Barta bounds for the 2pπ level of PO²²⁺ at R = 0.8

An electron in ℝ³ has H = −½Δ − 15/r_A − 8/r_B in atomic units, with A and B fixed 0.8 apart. With ξ = (r_A+r_B)/0.8 and η = (r_B−r_A)/0.8, 2pπ is ρe^(iφ)f(ξ)g(η), in cylindrical ρ and φ, where f has no node and g has no node. We enclose its energy E without any integral.

Bounds are rounded outwards (lower ones down, upper ones up). Gaps come from the printed bounds.

The atomic ψ = ρe^(iφ)exp(−(15/2)r_A) has Hψ/ψ = −225/8 − 8/r_B, which has no floor. With both cusps, ρe^(iφ)exp(−(15/2)r_A − 4r_B) has Hψ/ψ = −289/8 − 30cos θ, where AB subtends θ at the electron, so −529/8 ≤ E ≤ −49/8.

For E = −(25/8)p², 2r_Ar_B(H−E) acts on fg as the sum of
X = −(ξ²−1)∂² − 4ξ∂ + p²(ξ²−1) − 18.4ξ and Y = −(1−η²)∂² + 4η∂ + p²(1−η²) − 5.6η.
X's lowest eigenvalue α and Y's lowest β grow with p and cancel at 2pπ, so α + β ≥ 0 at some p proves E ≥ −(25/8)p². By Barta's inequality they lie within the ranges of Xf/f and Yg/g for positive trial functions.

From below, take p = 3.5, t = (ξ−1)/(ξ+1) in [0,1), and f = (ξ+1)^(0.63) e^(−3.5ξ)h(t). Then Xf/f has the term (7×2.63 − 18.4)ξ ≥ 0.01, and the rest is −5.67 − 1.0269t − [t(1−t)²h″ + (2 − 14.74t − 1.26t²)h′]/h. Put h = exp(∫v dt) with v = 0.07. That makes the rest
−5.81 + 0.098t² − 0.0049t³,
which runs from −5.8100 at t = 0 to −5.7169 at 1. Adding the ξ term's 0.01, α ≥ −5.800.
Put g = exp(∫v dη) with v = 2.04 + 1.46η − 0.64η². Then Yg/g = 12.25 − 5.6η − 12.25η² − (1−η²)(5.6216 + 4.6768η − 0.4796η² − 1.8688η³ + 0.4096η⁴) + 4η(2.04 + 1.46η − 0.64η²)
= 6.6284 − 2.1168η − 0.3088η² + 3.9856η³ − 0.8892η⁴ − 1.8688η⁵ + 0.4096η⁶,
whose turning and end values are 5.8400 at η = −1, 7.1687 at −0.40, 5.8665 at 0.59, 5.9149 at 0.86 and 5.8400 at 1. So β ≥ 5.840, α + β ≥ 0.04, and E ≥ −(25/8)(3.5)² ≥ −38.29. Here and below, coefficients are shown rounded, but each step and value uses the exact ones.

From above, take p = 3.47, and f = (ξ+1)^(0.65) e^(−3.47ξ)h(t). Then Xf/f has the term (6.94×2.65 − 18.4)ξ ≤ −0.009, and the rest is −5.811 − 1.0725t − [t(1−t)²h″ + (2 − 14.58t − 1.3t²)h′]/h. Put h = exp(∫v dt) with v = 0.07. That makes the rest
−5.951 − 0.0568t + 0.1008t² − 0.0049t³,
whose turning and end values are −5.9510 at t = 0, −5.9591 at 0.29 and −5.9119 at 1. Adding the ξ term's −0.009, α ≤ −5.920.
Put g = exp(∫v dη) with v = 2.34 + 0.77η − 0.25η². Then Yg/g = 12.0409 − 5.6η − 12.0409η² − (1−η²)(6.2456 + 3.1036η − 0.5771η² − 0.385η³ + 0.0625η⁴) + 4η(2.34 + 0.77η − 0.25η²)
= 5.7953 + 0.6564η − 2.1382η² + 2.4886η³ − 0.6396η⁴ − 0.385η⁵ + 0.0625η⁶,
whose turning and end values are 0.3200 at η = −1, 5.8618 at 0.26, 5.8470 at 0.59, 5.8556 at 0.86 and 5.8400 at 1. So β ≤ 5.862, α + β ≤ −0.058, and E ≤ −(25/8)(3.47)² ≤ −37.62.

At p = 3.5, α's floor −5.800 becomes −6.69 without the coefficient 0.07. At p = 3.5, β's floor 5.840 becomes −2.32 without the coefficient 2.04, 0.00 without the coefficient 1.46 and 3.28 without the coefficient −0.64. Without (ξ+1)^(0.63), Xf/f would fall like −4.4ξ and give no bound.

Tuning p and the polynomials in the two exponents, of the listed degrees in t and η, gives these bounds on E. It starts from a fit to the finite-difference results below. The slack is how far the floors lie under α and β at the true p.
degrees | lower | upper | gap/(−E) | slack under α, β | time
0, 0 | −106 | −25 | 214% | 0.9, 11 | 5 ms
0, 1 | −66.2 | −37.0 | 77% | 0.9, 6 | 30 ms
1, 2 | −39.3 | −37.7 | 4.2% | 0.0006, 0.6 | 90 ms
1, 3 | −38.13 | −37.86 | 0.71% | 0.0006, 0.09 | 80 ms
2, 4 | −37.940 | −37.911 | 0.076% | 3×10⁻⁵, 0.007 | 80 ms
3, 6 | −37.9240 | −37.9195 | 0.012% | <10⁻⁶, 0.0006 | 0.2 s
4, 8 | −37.92263 | −37.92216 | 0.0012% | <10⁻⁶, 9×10⁻⁵ | 0.2 s

Finite differences, uncertified, give E ≈ −37.9224 and α = −β ≈ −5.890. At degree 3, the best Yg/g touches its floor at −1.00 (weight 0.02), 0.58 (weight 0.75) and 1.00 (weight 0.23), the weights being the Lagrange multipliers of the search for the highest floor. As a distribution these have ⟨η⟩ = 0.65 and ⟨η²⟩ = 0.50, against the true 0.66 and 0.50.